Band minimum with Rashba spin–orbit coupling, in a square lattice with plane group p4gm

A spin-½ particle in the infinite plane has H = p² + p₁σy − p₂σx + V, where p₁ and p₂ are the components of −i∇ along ∇x and across it (on the side of ∇y), and

V = −2 C₁ − C₂ − 1.5 C₃
C₁ = cos x cos y
C₂ = sin 2x sin y − sin x sin 2y
C₃ = cos 3x cos y + cos x cos 3y

Lengths are in units of a/2π and energies of (2πħ/a)²/2m, for a square of side a. Reciprocal vectors G = (h, j) have integer entries, and |G|² = h² + j². Bound its least energy E₁ over all Bloch vectors.

Bounds are rounded outwards (lower ones down, upper ones up), and squared distances are rounded up. Percentages come from the printed numbers.

Term by term V ≥ −(2×1 + 1×2 + 1.5×2) = −7, and subdividing the cell proves V ≥ v = −5.01. First bound E₀, the least energy of p² + V, whose eigenfunction is positive and so fully symmetric.

function | t = p² | mean square
f₁ = 1 | 0 | 1
f₂ = cos x cos y | 2 | 1/4
f₃ = cos 2x + cos 2y | 4 | 1
f₄ = sin 2x sin y − sin x sin 2y | 5 | 1/2
f₅ = cos 2x cos 2y | 8 | 1/4
f₆ = cos 3x cos y + cos x cos 3y | 10 | 1/2
f₇ = sin 3x sin 2y − sin 2x sin 3y | 13 | 1/2
f₈ = cos 4x + cos 4y | 16 | 1
f₉ = cos 4x cos 2y + cos 2x cos 4y | 20 | 1/2

C₁f₁ = f₂
C₂f₁ = f₄
C₃f₁ = f₆
Vf₁ = −2 f₂ − f₄ − 1.5 f₆
C₁f₂ = (1/4) f₁ + (1/4) f₃ + (1/4) f₅
C₂f₂ = −(1/4) f₄ + (1/4) f₇
C₃f₂ = (1/4) f₃ + (1/2) f₅ + (1/4) f₈ + (1/4) f₉
Vf₂ = −0.5 f₁ − 0.875 f₃ + 0.25 f₄ − 1.25 f₅ − 0.25 f₇ − 0.375 f₈ − 0.375 f₉

Orthogonal to f₁ and f₂, p² + V ≥ t + v ≥ 4 − 5.01 = −1.01. So E = −2.006 is a lower bound if the Schur complement of p² + V − E on f₁ and f₂ is nonnegative. Each other function lowers that by at most the product of its couplings over t + v − E, which leaves [[a, b], [b, c]], with
a = 2.006 − 0.5/1.996 − 1.125/6.996 ≥ 1.5946
c = 1.0015 − 0.765625/0.996 − 0.03125/1.996 − 0.390625/4.996 − 0.03125/9.996 − 0.140625/12.996 − 0.0703125/16.996 ≥ 0.1208
|b| = |−0.5 + 0.125/1.996| ≤ 0.4374
As a > 0 and ac ≥ b², E₀ ≥ −2.006. From above, f₁ + u f₂ has energy (−u + 0.5 u²)/(1 + 0.25 u²), and u = 0.83 gives E₀ ≤ −0.414. More functions give −0.7773 ≤ E₀ ≤ −0.7772.

Without V the least energy is min [p² − |p|] = −0.25, so E₁ ≥ −5.260. Multiplying the minimizing spinor plane wave by that eigenfunction gives E₁ ≤ E₀ − 0.25 ≤ −1.027. Completing squares, H = (p₁ + 0.5σy)² + (p₂ − 0.5σx)² − 0.5 + V. A gauge field, even a matrix one, can't bring the kinetic energy below that of the spinor's modulus, so this diamagnetic inequality gives E₁ ≥ E₀ − 0.5 ≥ −1.278. Or give a share s of p² to the spin terms and the rest to V, and add the two parts' least energies. These rows include the best of s = 0.1, 0.2, …, 0.9:

s | spin part ≥ | lattice part ≥ | E₁ ≥
0.2 | −1.250 | −0.993 | −2.243
0.4 | −0.625 | −1.326 | −1.951
0.6 | −0.417 | −1.837 | −2.254

V's symmetries, with the spin turned to match, and time reversal leave 1/8 of the zone, a triangle with corners Γ = (0, 0), X = (1/2, 0) and M = (1/2, 1/2). Keep 354 spinor waves, and use H ≥ p² − |p| − 5.01 on the rest, with |p| ≥ |G| − max |k|, in a Schur complement at energy 0.5, to get a lower matrix. Cut the domain into cells, and let μ be the lower matrix's least eigenvalue at k, which is at most the lowest band there. For any point c, μ − |k − c|² is concave in k, so its least value at the corners bounds the whole cell. With rounded entries, eight triangles give E₁ ≥ −1.195:

corners | μ there | c | squared distance to c | least difference
Γ, (1/4, 0), (1/8, 1/8) | −1.153, −1.180, −1.174 | (0.18, 0.03) | 0.034, 0.006, 0.013 | −1.187
(1/8, 1/8), (1/4, 0), (1/4, 1/4) | −1.174, −1.180, −1.176 | (0.25, 0.12) | 0.016, 0.015, 0.017 | −1.195
(1/4, 0), (3/8, 1/8), (1/4, 1/8) | −1.180, −1.179, −1.179 | (0.31, 0.06) | 0.008, 0.009, 0.008 | −1.188
(1/4, 0), X, (3/8, 1/8) | −1.180, −1.175, −1.179 | (0.37, 0.01) | 0.015, 0.017, 0.014 | −1.195
(1/4, 1/8), (3/8, 1/8), (1/4, 1/4) | −1.179, −1.179, −1.176 | (0.31, 0.18) | 0.007, 0.008, 0.009 | −1.187
(1/4, 1/4), (3/8, 1/8), (1/2, 1/4) | −1.176, −1.179, −1.164 | (0.35, 0.21) | 0.012, 0.008, 0.025 | −1.189
(1/4, 1/4), (1/2, 1/4), M | −1.176, −1.164, −1.132 | (0.35, 0.31) | 0.014, 0.027, 0.059 | −1.191
(3/8, 1/8), X, (1/2, 1/4) | −1.179, −1.175, −1.164 | (0.46, 0.1) | 0.008, 0.012, 0.025 | −1.189

Ritz's value at (11/32, 0), found by the bisection below, gives E₁ ≤ −1.181881. The slack is the distance to the best upper bound, as a share of E₀ − E₁ ≈ 0.405. Now bisect the worst cell repeatedly, each half keeping its parent's bound if that is better. Here the corner values and distances aren't rounded.

method | E₁ ≥ | slack | time
diamagnetic | −1.278 | 24% | –
sharing, s = 0.4 | −1.951 | 190% | –
one triangle | −1.270 | 22% | 0.2 s
eight triangles | −1.194 | 3.0% | 1.8 s
30 triangles | −1.18289 | 0.25% | 6.3 s
120 triangles | −1.181891 | 0.0025% | 27 s

So −1.181891 ≤ E₁ ≤ −1.181881. At Γ the band is at least −1.153, so the minimum isn't there. The spin terms gain between 1.61 and 1.62 times what they do without V. At other couplings:

spin–orbit terms times | E₀ − E₁ | without V | a near-best k
0.5 | [0.096, 0.097] | 0.063 | (0.27, 0)
1 | [0.404, 0.405] | 0.250 | (0.34, 0)
1.5 | [0.895, 0.896] | 0.563 | (0.05, 0.03)